20 particles with the Yukawa repulsion exp(−2r)/r in a periodic 2D cell

20 identical classical particles lie in a periodic cell of area 20, which is a 1 : 3 rectangle. They and their images interact by v(r) = exp(−2r)/r. Enclose e₀, the least value of the energy per particle e.

Bounds, including those on the frustration, are rounded outwards (lower ones down, upper ones up). Gaps come from the printed bounds.

The edges are 2.582, 7.746, and the wave exp(2πik·x) with indices (n₁ n₂) has k² = q/60, where q = 9n₁² + n₂². Take Ewald's split v = s + w with s = ∫ exp(−τr²) exp(−1/τ) dτ/√(πτ) over τ > π, and let a hat denote the Fourier transform. Then e = b + ½ Σ s(r) + ½ Σ m ŵ(k). The first sum is over a particle's partners and images, averaged over particles, and the second over k ≠ 0, with m = |Σ exp(2πik·x)|²/400. The constant is b = [ŵ(0) − w(0)]/2 = 0.36505. Both sums are nonnegative, so e₀ ≥ 0.3650.

A Bravais lattice fits if its reciprocal basis has integer indices with determinant ±20. The best found are:
basis | q | first three r (partners) | ½ Σ s | ½ Σ m ŵ | e, at most
(1 7) (2 −6) | 58, 72 | 0.983 (2), 1.095 (2), 1.169 (2) | 0.0173 | 0.0150 | 0.3974
(2 5) (2 −5) | 61, 61 | 1.008 (4), 1.291 (2), 1.549 (2) | 0.0184 | 0.0159 | 0.3994
(2 −4) (1 8) | 52, 73 | 0.931 (2), 1.103 (2), 1.271 (2) | 0.02127 | 0.01818 | 0.4045
(2 4) (2 −6) | 52, 72 | 0.931 (2), 1.095 (2), 1.291 (2) | 0.0214 | 0.0183 | 0.4048
None of 304 numerical descents beats the first.

Following Delsarte and Yudin, move a function g(x) = Σ g_k cos(2πk·x)/20 from the first sum to the second. Both stay nonnegative if g lies below s summed over images and g_k ≥ −ŵ(k), and the bound rises by [g₀ − g(0)]/2. Linear programs find g, and Taylor bounds on boxes prove the inequality. Gaps are relative to the 0.0324 between b and the upper bound. Unused waves have g_k = 0, so their ½ Σ m ŵ is dropped, which is listed for the best trial on the same scale. The relaxed (dual) optimum can give an unused wave an impossible m ≤ −0.002, and the first with k² < 5.5 is named.
q up to | waves | lower bound | gap | dropped | violated | seconds
18 | 22 | 0.3698 | 85% | 46% | m(1 4) = −0.67 | 0.2
40 | 44 | 0.3795 | 55% | 46% | m(1 6) = −0.26 | 0.2
64 | 68 | 0.3864 | 34% | 18% | m(3 0) = −0.049 | 0.3
130 | 136 | 0.3956 | 5.6% | under 0.1% | m(2 10) = −0.27 | 0.5
196 | 204 | 0.3960 | 4.3% | under 0.1% | m(2 13) = −0.13 | 1.1
298 | 312 | 0.3961 | 4.0% | under 0.1% | m(3 15) = −0.056 | 0.98
So 0.3961 ≤ e₀ ≤ 0.3974.

Some waves of the best certificate, with m averaged over those related by symmetry (uncertified; 0 means zero within the solvers' tolerance):
indices | number | q | k | ŵ | ŵ + g_k | m, relaxed | m, trial
(0 1) | 2 | 1 | 0.129 | 1.13 | 1.16 | 0 | 0
(0 2) | 2 | 4 | 0.258 | 0.742 | 0.760 | 0 | 0
(0 3) | 2 | 9 | 0.387 | 0.417 | 0.423 | 0 | 0
(2 2) | 4 | 40 | 0.816 | 0.0320 | 0.00887 | 0 | 0
(1 6) | 4 | 45 | 0.866 | 0.0225 | 0.00672 | 0 | 0
(2 3) | 4 | 45 | 0.866 | 0.0225 | 0.0029 | 0 | 0
(0 7) | 2 | 49 | 0.904 | 0.0170 | 0.00590 | 0 | 0
(2 4) | 4 | 52 | 0.931 | 0.0139 | 0 | 0.013 | 0
(1 7) | 4 | 58 | 0.983 | 0.00928 | 0 | 0.18 | 0.50
(2 5) | 4 | 61 | 1.008 | 0.00760 | 0 | 0.42 | 0
(0 8) | 2 | 64 | 1.033 | 0.00624 | 0 | 0.0069 | 0
(2 6) | 4 | 72 | 1.095 | 0.00372 | 0 | 0.095 | 0.50
(1 8) | 4 | 73 | 1.103 | 0.00349 | 0 | 0.23 | 0
(0 9) | 2 | 81 | 1.162 | 0.00210 | 0 | 0.27 | 0
(3 0) | 2 | 81 | 1.162 | 0.00210 | 7.1×10⁻⁵ | 0 | 0
(3 1) | 4 | 82 | 1.169 | 0.00197 | 0 | 0.077 | 0.50
(2 7) | 4 | 85 | 1.190 | 0.00163 | 0 | 0.0074 | 0
(3 2) | 4 | 85 | 1.190 | 0.00163 | 0 | 0.30 | 0
(1 9) | 4 | 90 | 1.225 | 0.00120 | 0.0011 | 0 | 0
(3 3) | 4 | 90 | 1.225 | 0.00120 | 0 | 0.10 | 0
Over all waves, and from unrounded values, the trial's ½ Σ (ŵ + g_k) m is under 1% of the gap, and its pairs' s − g is the rest.

The infinite triangular crystal has e = 0.39354. This cell provably frustrates it, by between 0.0025 and 0.0039 per particle.